Flux 0 or π in the Hubbard model on a chain with triangles, four-rings and three sites per cell

Spin-½ electrons move on an infinite one-dimensional lattice with sites A, B and C in each cell. Each cell's bonds, with the far end's cell offset in brackets, are of three types:
  α: A–B
  β: A–C, B–C
  γ: A–A(1), B–B(1)
Coordination numbers are 4 for A and B, and 2 for C.

  H = −Σ_bonds t T_ij + Σ_sites U d_i,

with T_ij = Σ_σ (c†_iσ c_jσ + h.c.), n_i = n_i↑ + n_i↓ and d_i = n_i↑ n_i↓. Here t = 1 and U = 2. In a second model t has the opposite sign on A–C, in every cell. Which has the lower ground-state energy per site e, at n = 1/3, 2/3, 1, 4/3 and 5/3 electrons per site?

Bounds are rounded outwards (lower ones down, upper ones up), and a tiny safety margin can shift even round values. Gaps come from the printed numbers.

Only the product of signs around a ring matters. The mean diagonal element of the k-th power of the matrix −t_ij sums closed walks of k steps. For k = 2 to 5 it is 10/3, −2, 70/3 and −30 in the first model, and 10/3, 2, 70/3 and 30 in the second, so rings of three sites tell them apart.

Lower bounds come from Anderson's argument. In a symmetry-averaged state equivalent terms have equal means, so one cell of H − μ Σ n_i has the same mean as any cluster operator h with the same total coefficient for each type of term. That mean is at least the lowest level of h over all particle numbers. The equivalent sites are A ~ B. In the second model the symmetries may change signs of c, so within a type a hopping on a reversed bond counts with a minus sign. The coefficients are optimized on the sites A0 B0 C0 A1, and then on A0 B0 A1 B1 C1 A2 B2, there with T_ij and S_i·S_j allowed on further pairs (S_i the spin at i), in 1 s a point. Sites are named by position, so B1 is site B of cell 1. Upper bounds are from matrix-product states of bond dimension up to 56. The gap between the two is given relative to the energy that the upper bound gains over uncorrelated sites, filled at random so as to minimize just the on-site terms.

For the first model at n = 1, with sites numbered from 1 as listed, the coefficients on four sites, at μ = 0.93, round to
  h = −T_12 − 1.73 T_13 − 0.27 T_23 − 2 T_14 + 3.38 d_1 − 0.01 d_2 + 0.63 d_4 + 2 d_3 − 1.93 n_1 − 0.14 n_2 + 0.21 n_4 − 0.93 n_3.
With 0, 1, 2, … electrons the lowest levels are about 0.00, −4.12, −7.20, −7.366, −7.365, −7.369, −6.61, −3.53, 0.42. The proved minimum gives e ≥ [−7.3686 + 0.93 × 3]/3 ≥ −1.527. A separate certificate, not shown, has less rounded coefficients, and its own minimum over all particle numbers gives −1.526.

For the second, the coefficients on four sites, at μ = 1.07, round to
  h = −T_12 + 1.73 T_13 − 0.27 T_23 − 2 T_14 + 3.38 d_1 − 0.01 d_2 + 0.63 d_4 + 2 d_3 − 1.46 n_1 + 0.15 n_2 − 0.83 n_4 − 1.07 n_3.
The levels are about 0.00, −3.95, −7.03, −7.788, −7.785, −7.784, −7.61, −4.54, −0.42. The proved minimum gives e ≥ [−7.7883 + 1.07 × 3]/3 ≥ −1.527. A separate certificate with less rounded coefficients gives −1.526.

The table's other lower bounds, including all those on 7 sites, come from separate certificates that are not shown. Unless stated otherwise, what follows uses the better lower bound in each row.
n | model | lower bound, 4 sites | lower bound, 7 sites | upper bound | uncorrelated sites | gap
1/3 | first | −1.142 | −1.021 | −0.940 | 0 | 8.6%
1/3 | second | −0.942 | −0.841 | −0.747 | 0 | 13%
2/3 | first | −1.689 | −1.328 | −1.248 | 0 | 6.4%
2/3 | second | −1.537 | −1.260 | −1.089 | 0 | 16%
1 | first | −1.526 | −1.214 | −1.058 | 0 | 15%
1 | second | −1.526 | −1.214 | −1.053 | 0 | 15%
4/3 | first | −0.870 | −0.593 | −0.422 | 0.667 | 16%
4/3 | second | −1.023 | −0.661 | −0.581 | 0.667 | 6.4%
5/3 | first | 0.392 | 0.493 | 0.586 | 1.333 | 12%
5/3 | second | 0.191 | 0.312 | 0.394 | 1.333 | 8.7%

The second energy minus the first lies, at
  n = 1/3: between −0.841 + 0.940 = 0.099 and −0.747 + 1.021 = 0.274, so the first model is lower.
  n = 2/3: between −1.260 + 1.248 = −0.012 and −1.089 + 1.328 = 0.239, so these bounds do not decide. The trial energies differ by 0.159.
  n = 1: between −1.214 + 1.058 = −0.156 and −1.053 + 1.214 = 0.161, so these bounds do not decide. The energies are in fact equal: up to signs of c the second model reverses every t, and so does particle–hole conjugation.
  n = 4/3: between −0.661 + 0.422 = −0.239 and −0.581 + 0.593 = 0.012, so these bounds do not decide. The trial energies differ by −0.159.
  n = 5/3: between 0.312 − 0.586 = −0.274 and 0.394 − 0.493 = −0.099, so the second model is lower.
The 4-site bounds decide none of these. By continuity the two energies cross between n = 1/3 and 5/3.